Building the Kantorovich potential of three dipoles on 11 sites of a square lattice

A finite lattice model has three dipoles, at most one per site. The sites are A (1,0), B (2,0), C (1,1), D (2,1), E (3,1), F (0,2), G (1,2), H (3,2), J (1,3), K (2,3), L (3,3):

    A B
    C D E
  F G   H
    J K L

The dipolar pair energy 216/r³ is rounded to w = 216, 76, 27, 19, 10, 8, 7, 5 at squared distances r² = 1, 2, 4, 5, 8, 9, 10, 13. The mean occupations are ρ = A 0.2, B 0.3, C 0.2, D 0.4, E 0.3, F 0.4, G 0.1, H 0.2, J 0.4, K 0.4, L 0.1. A plan is a mixture of configurations (lists of occupied sites) with these means, and V is the least mean repulsion of any plan. No quantum state with these occupations has less.

The pair energies are
    B   C   D   E  F   G   H   J   K   L
A 216 216  76  19 19  27  10   8   7   5
B      76 216  76 10  19  19   7   8   7
C         216  27 76 216  19  27  19  10
D             216 19  76  76  19  27  19
E                  7  19 216  10  19  27
F                    216   8  76  19   7
G                         27 216  76  19
H                             19  76 216
J                                216  27
K                                    216

Given any potential u on the sites, call a configuration's repulsion minus its sum of u its net energy. If c is the lowest of the 165 net energies, averaging gives V ≥ c + Σ u_i ρ_i. Start from the Fermi–Amaldi potential, 2/3 of Σ_{j≠i} w_ij ρ_j, rounded: u = A 109, B 123, C 157, D 159, E 120, F 62, G 201, H 115, J 110, K 108, L 111. The lowest is BGL, with c = 45 − 123 − 201 − 111 = −390, so V ≥ −390 + 355.9 = −34.1.

If every lowest configuration has at most k dipoles in a set S, but ρ(S) > k, raising u on S by δ gains δ(ρ(S) − k), until a fuller configuration ties. Each step scans many sets for an S with a large gain. It lists the configurations that are lowest, then one that ties with them soonest and its present net energy.
1. S = FJK has ρ = 1.2 but gets none from BGL. BGK has 1 there, at 103 − 123 − 201 − 108 = −329, so δ = 61. Now u = (109, 123, 157, 159, 120, 123, 201, 115, 171, 169, 111), c = −390, V ≥ 39.1.
2. S = ABDEH has ρ = 1.4 but gets 1 from BGK, BGL. BGH has 2 there, at 65 − 123 − 201 − 115 = −374, so δ = 16. Now u = (125, 139, 157, 175, 136, 123, 201, 131, 171, 169, 111), c = −406, V ≥ 45.5.
3. S = ABCDEFHL has ρ = 2.1 but gets at most 2 from BGH, BGK, BGL. DFL has 3 there, at 45 − 175 − 123 − 111 = −364, so δ = 42. Now u = (167, 181, 199, 217, 178, 165, 201, 173, 171, 169, 153), c = −490, V ≥ 49.7.
4. S = AJK has ρ = 1 but gets none from BGH, BGL, DFL. DFK has 1 there, at 65 − 217 − 165 − 169 = −486, so δ = 4. Now u = (171, 181, 199, 217, 178, 165, 201, 173, 175, 173, 153), c = −490, V ≥ 53.7.
5. S = ABCD has ρ = 1.1 but gets 1 from BGH, BGL, DFK, DFL. ADJ has 2 there, at 103 − 171 − 217 − 175 = −460, so δ = 30. Now u = (201, 211, 229, 247, 178, 165, 201, 173, 175, 173, 153), c = −520, V ≥ 56.7.
6. S = ABCFHJKL has ρ = 2.2 but gets 2 from ADJ, BGH, BGL, DFK, DFL. BHJ has 3 there, at 45 − 211 − 173 − 175 = −514, so δ = 6. Now u = (207, 217, 235, 247, 178, 171, 201, 179, 181, 179, 159), c = −532, V ≥ 57.9.
7. S = ABCEF has ρ = 1.4 but gets 1 from ADJ, BGH, BGL, BHJ, DFK, DFL. BFH has 2 there, at 37 − 217 − 171 − 179 = −530, so δ = 2. Now u = (209, 219, 237, 247, 180, 173, 201, 179, 181, 179, 159), c = −534, V ≥ 58.7.
8. S = AEHKL has ρ = 1.2 but gets 1 from ADJ, BFH, BFK, BGH, BGL, BHJ, CEJ, DFK, DFL. AEJ has 2 there, at 37 − 209 − 180 − 181 = −533, so δ = 1. Now u = (210, 219, 237, 247, 181, 173, 201, 180, 181, 180, 160), c = −535, V ≥ 58.9.
9. S = ABCDEHKL has ρ = 2.1 but gets 2 from ADJ, AEJ, BFH, BFK, BGH, BGL, BHJ, CEJ, DFK, DFL. BCK has 3 there, at 103 − 219 − 237 − 180 = −533, so δ = 2. Now u = (212, 221, 239, 249, 183, 173, 201, 182, 181, 182, 162), c = −539, V ≥ 59.1.

The lowest configurations can now be mixed into ρ, and such a plan attains the bound:
probability | configuration | repulsion | sum of u
0.3 | DFK | 19 + 27 + 19 = 65 | 604
0.2 | AEJ | 19 + 8 + 10 = 37 | 576
0.1 | BCK | 76 + 8 + 19 = 103 | 642
0.1 | BGH | 19 + 19 + 27 = 65 | 604
0.1 | BHJ | 19 + 7 + 19 = 45 | 584
0.1 | CEJ | 27 + 27 + 10 = 64 | 603
0.1 | DFL | 19 + 19 + 7 = 45 | 584
Hence V = 0.3·65 + 0.2·37 + 0.1·103 + 0.1·65 + 0.1·45 + 0.1·64 + 0.1·45 = 59.1, which is 207.89 below the mean field, Σ_{i<j} w_ij ρ_i ρ_j = 266.99. Relative to that 207.89, the gap was 45% initially, 6.5% after step 2, 1.2% after step 5, 0.19% after step 7 and 0.096% after step 8.